A lower bound from overlapping impurity models for an acyclic C₁₄H₁₆ dication in the Hubbard model

The neutral parent is C₁₄H₁₆, with the SMILES [CH2]C=C(C=C)C(=C)C=CC=CC([CH2])=C. Its 14 carbons, numbered in that order, have one π orbital each, and the 13 bonds are 1–2–3–4–5, 6–7, 8–9–10–11–12–13, 3–6, 6–8 and 12–14. The Hamiltonian is H = −t Σ hᵢⱼ + U Σ nᵢ↑nᵢ↓, where hᵢⱼ = Σσ (c†ᵢσ cⱼσ + h.c.) hops along a bond. Here t = 1 and U = 1.5, so energies are in units of t.

We bound E₀, the lowest energy of this finite lattice model with 12 π electrons, by writing H as small impurity models plus free electrons.

Bounds are rounded outwards (lower ones down, upper ones up). Gaps and their percentages come from the printed numbers.

The Hückel levels are ±2.160, ±1.916, ±1.517, ±1.090, ±1, ±0.413 and 0 (twice), so 12 free electrons close a shell below a gap of 0.413. The best determinant found, which breaks spin symmetry with |n↑ − n↓| up to 0.40, gives −12.223 and a matrix-product state of bond dimension 320 gives E₀ ≤ −12.795. The difference, 0.572, serves as the correlation energy.

Let P be the spin-summed density matrix of free electrons at a temperature τ. For τ = 0.1, the best of seven tried for single atoms, the chemical potential is −0.25 and the occupations, each rounded from its full value, are over 1.99 (×5), 1.68, 0.16 (×2) and under 0.01 (×6). In P, atom i is tied to just one other orbital, its bath fᵢ ∝ Σ Pᵢⱼcⱼ over j ≠ i. Since 1.5n↑n↓ = 0.75(n − 1)² + 0.75(n − 1), we take from H, for each atom, the two-orbital piece 0.75(nᵢ − 1)² − vΣσ(c†ᵢσfᵢσ + h.c.) + a(nᵢ − 1) + b(Σσ f†ᵢσfᵢσ − 1), with fᵢ normalized. What remains has no interaction, and the lowest energies of all the parts add up to a lower bound, although the fᵢ overlap. A piece's lowest energy is taken over all electron numbers. Below, fᵢ is row i of 100P, rounded and without its smallest entries, for the first of the equivalent atoms; v, a and b are tuned; and the slack is the piece's mean in the symmetry-averaged trial state less its bound.

atoms | fᵢ ∝ | v | a | b | energy ≥ | slack
1, 5 | 82c₂ + 22c₃ − 22c₅ − 19c₇ − 17c₄ − 14c₆ + 7c₉ − 5c₁₁ | 0.3 | 0.26 | −0.13 | −0.3671 | 0.027
2, 4 | 82c₁ + 51c₃ − 17c₅ − 14c₇ − 7c₈ | 0.65 | 0.73 | 0.48 | −0.9911 | 0.020
3 | 51c₂ + 51c₄ + 45c₆ + 22c₁ + 22c₅ + 20c₇ − 11c₉ + 6c₁₁ − 3c₁₃ − 3c₁₄ | 0.37 | 0.06 | −0.41 | −0.5135 | 0.059
6 | 72c₇ + 47c₈ + 45c₃ − 14c₁ − 14c₅ − 10c₁₀ | 0.57 | 0.69 | 0.48 | −0.8408 | 0.036
7 | 72c₆ − 26c₉ + 20c₃ − 19c₁ − 19c₅ + 16c₁₁ − 14c₂ − 14c₄ − 7c₁₃ − 7c₁₄ + 5c₈ − 4c₁₀ | 0.1 | 0.45 | 0.04 | −0.0673 | 0.086
8 | 74c₉ + 47c₆ − 30c₁₁ + 12c₁₃ + 12c₁₄ − 7c₂ − 7c₄ + 5c₇ + 4c₁₀ | 0.22 | 0.5 | 0.13 | −0.2307 | 0.090
9 | 74c₈ + 54c₁₀ − 26c₇ − 11c₃ − 8c₁₂ + 7c₁ + 7c₅ + 5c₁₁ − 3c₁₃ − 3c₁₄ | 0.31 | 0.48 | 0.21 | −0.3659 | 0.060
10 | 75c₁₁ + 54c₉ − 20c₁₃ − 20c₁₄ − 10c₆ − 4c₇ + 4c₈ | 0.36 | 0.53 | 0.26 | −0.4536 | 0.047
11 | 75c₁₀ + 43c₁₂ − 30c₈ + 16c₇ + 6c₃ − 5c₁ − 5c₅ + 5c₉ + 4c₁₃ + 4c₁₄ | 0.18 | 0.44 | 0.1 | −0.1679 | 0.109
12 | 63c₁₃ + 63c₁₄ + 43c₁₁ − 8c₉ | 0.71 | 0.88 | 0.59 | −1.1107 | 0.020
13, 14 | 63c₁₂ + 40c₁₄ − 20c₁₀ + 12c₈ − 7c₇ + 4c₁₁ − 3c₃ − 3c₉ | 0.08 | 0.52 | −0.06 | −0.0648 | 0.057

The 14 pieces add up to at least −6.5964. H's one-body matrix less theirs has eigenvalues e = −2.068, −1.830, −1.297, −0.981, −0.588, −0.587, −0.586 (twice), −0.582, −0.532, −0.401, −0.087, 0.376 and 0.719, and the remainder is Σ e(n − 1) over those orbitals, plus (U/2)(12 − 14) = −1.5. With 12 electrons Σ e(n − 1) is at least −5.673, so E₀ ≥ −1.5 − 5.673 − 6.5964 = −13.7694. The 14 pieces' slacks add up to 0.715, which is 73% of the 0.9744 between this and the upper bound. The pieces take so much hopping that the gap at the Fermi level shrinks from 0.413 to almost nothing in the remainder.

With P unrounded, τ sets how far the baths reach. A piece can also be a bond with its baths (orthogonalized to it and each other), any one-body terms and tuned shares of U. Each bound is found and verified in about 0.2 s for atoms and 1.1 s for bonds, and gaps are shares of the correlation energy.

τ | neighbours' share of Σ Pᵢⱼ², i ≠ j | E₀ ≥ from 14 atoms | gap | E₀ ≥ from 13 bonds | gap
0.1 | 85% | −13.746 | 166% | −13.076 | 49%
0.2 | 89% | −13.747 | 166% | −13.137 | 60%
0.3 | 92% | −13.773 | 171% | −13.132 | 59%
0.5 | 96% | −13.822 | 180% | −13.094 | 52%
0.7 | 98% | −13.890 | 191% | −13.080 | 50%
1 | 99% | −13.977 | 207% | −13.114 | 56%
2 | 99.8% | −14.065 | 222% | −13.179 | 67%

At τ = 0.1, the 15 connected triples with their baths (up to six orbitals, 42 s) give E₀ ≥ −12.869, a gap of 13%. Without baths, the bounds and gaps are −16.195 (594%) for atoms, −14.739 (340%) for bonds, −13.811 (178%) for triples and −13.257 (81%) for connected sets of four. At best, −12.869 ≤ E₀ ≤ −12.795. At other U, the best of those temperatures give:

U | best determinant | E₀ ≤ | τ | E₀ ≥ from atoms | gap | τ | E₀ ≥ from bonds | gap
0.5 | −14.855 | −14.922 | 0.1 | −15.084 | 242% | 0.1 | −14.967 | 67%
1 | −13.525 | −13.791 | 0.1 | −14.283 | 185% | 0.1 | −13.927 | 51%
2 | −11.080 | −11.924 | 0.5 | −13.246 | 157% | 0.7 | −12.342 | 50%
4 | −7.688 | −9.506 | 1 | −11.749 | 123% | 1 | −10.347 | 46%
8 | −5.255 | −7.240 | 2 | −10.501 | 164% | 1 | −8.472 | 62%